C–H stretches of propargyl isocyanate with 3 quanta

In propargyl isocyanate (SMILES C#CCN=C=O), with the dihedral C–C–N–C near 180°, take 2 C–H bonds that share their C atom, namely those of the CH₂ group, and no other motion. With Δrᵢ a bond's extension and Morse parameters a = 1.99 Å⁻¹, let xᵢ = aᵢΔrᵢ ∈ ℝ, pᵢ = −i∂/∂xᵢ and yᵢ = 1 − exp(−xᵢ). Masses, angles and B3LYP/def2-SVP force constants, rounded, give in cm⁻¹

H = 71.8(p₁² + p₂²) − 3.15p₁p₂ + 32200(y₁² + y₂²) + 690y₁y₂.

With eigenvalues E₀ ≤ E₁ ≤ … counted by multiplicity, enclose the cluster E₆ to E₉, in which the bonds share 3 quanta. All claims are about this model, not about experiment.

Bounds, including derived ones and the highest Ritz value, are rounded outwards (lower ones down, upper ones up), and the fraction paid for each cross term is rounded up. Percentages come from the printed numbers.

Uncoupled, the Morse levels are 3041.026(v + ½) − 71.8(v + ½)². In products of those states the cluster's diagonal energies are 11269.3 for |30⟩, |03⟩; 11559.6 for |21⟩, |12⟩. Moving one quantum gives elements such as ⟨30|H|21⟩ = −25.4 and ⟨21|H|12⟩ = −29.4; for harmonic bonds 1 and 2 with a single quantum it would be −1.575·21.18 + 345/21.18 = −17.1, where 21.18 is √(32200/71.8). The eigenvalues of this block are the usual local-mode estimate, and are not bounds.

To count levels, pay for each cross term out of its two squares (2|ab| ≤ a² + b²). That leaves 0.978 of the pᵢ² terms and 0.989 of the yᵢ² terms, so H is at least a sum of Morse oscillators with levels 2990.802(v + ½) − 70.2204(v + ½)². It gives E₆ ≥ 11085.4, which is 180 too low. But it has just 10 states with at most 3 quanta, and the lowest of the others, |04⟩, proves E₁₀ ≥ 13514.4.

That is 1923 above the highest Ritz value in those 10 products, 11591.48, so Temple's inequality, with that Ritz vector's variance, gives E₉ ≥ 11585.12. For the other levels it would divide by spacings inside the cluster. Lehmann's method needs only the outer gap: if (H − λ)(H − 13514.4) is negative on a j-dimensional space, then E_(10−j) > λ. The table gives the distance between Lehmann's and Ritz's bounds before rounding (but with their floating-point margins), for three levels and for the widest in the cluster, which is also given relative to the cluster's spread of 324.

quanta in the basis | functions | E₀ | E₆ | E₉ | widest | widest/spread | time
≤ 3 | 10 | 0.0019 | 3.8 | 6.3 | 6.6 | 2.0% | 20 ms
≤ 5 | 21 | 2.3×10⁻⁵ | 0.68 | 0.60 | 1.4 | 0.43% | 20 ms
≤ 7 | 36 | 7.8×10⁻⁷ | 0.021 | 0.015 | 0.030 | 0.0093% | 30 ms
≤ 9 | 55 | 1.6×10⁻⁷ | 0.00095 | 0.00073 | 0.00099 | 0.00031% | 40 ms

The best enclosures are 3005.11411 ≤ E₀ ≤ 3005.11412 and the following. The last column is the Ritz state's weight on products with all quanta in one bond, uncertified.

level | enclosure | block's eigenvalue | which is | weight
E₆ | [11265.0421, 11265.0432] | 11266.56 | too high | 0.99
E₇ | [11266.0209, 11266.0220] | 11267.54 | too high | 0.99
E₈ | [11531.3231, 11531.3242] | 11532.91 | too high | 0.01
E₉ | [11589.2604, 11589.2612] | 11590.73 | too high | 0.01

The same calculation encloses the lower clusters. The lowest 2 levels of a cluster span [31.737, 31.738] with 1 quantum, [7.6224, 7.6226] with 2 and [0.9777, 0.9799] with 3. So for these C–H bonds the span provably shrinks from 1 to 3 quanta.

Gaps and ratios use the printed bounds unless stated. Intermediate decimals and uncertified values are each rounded from full precision.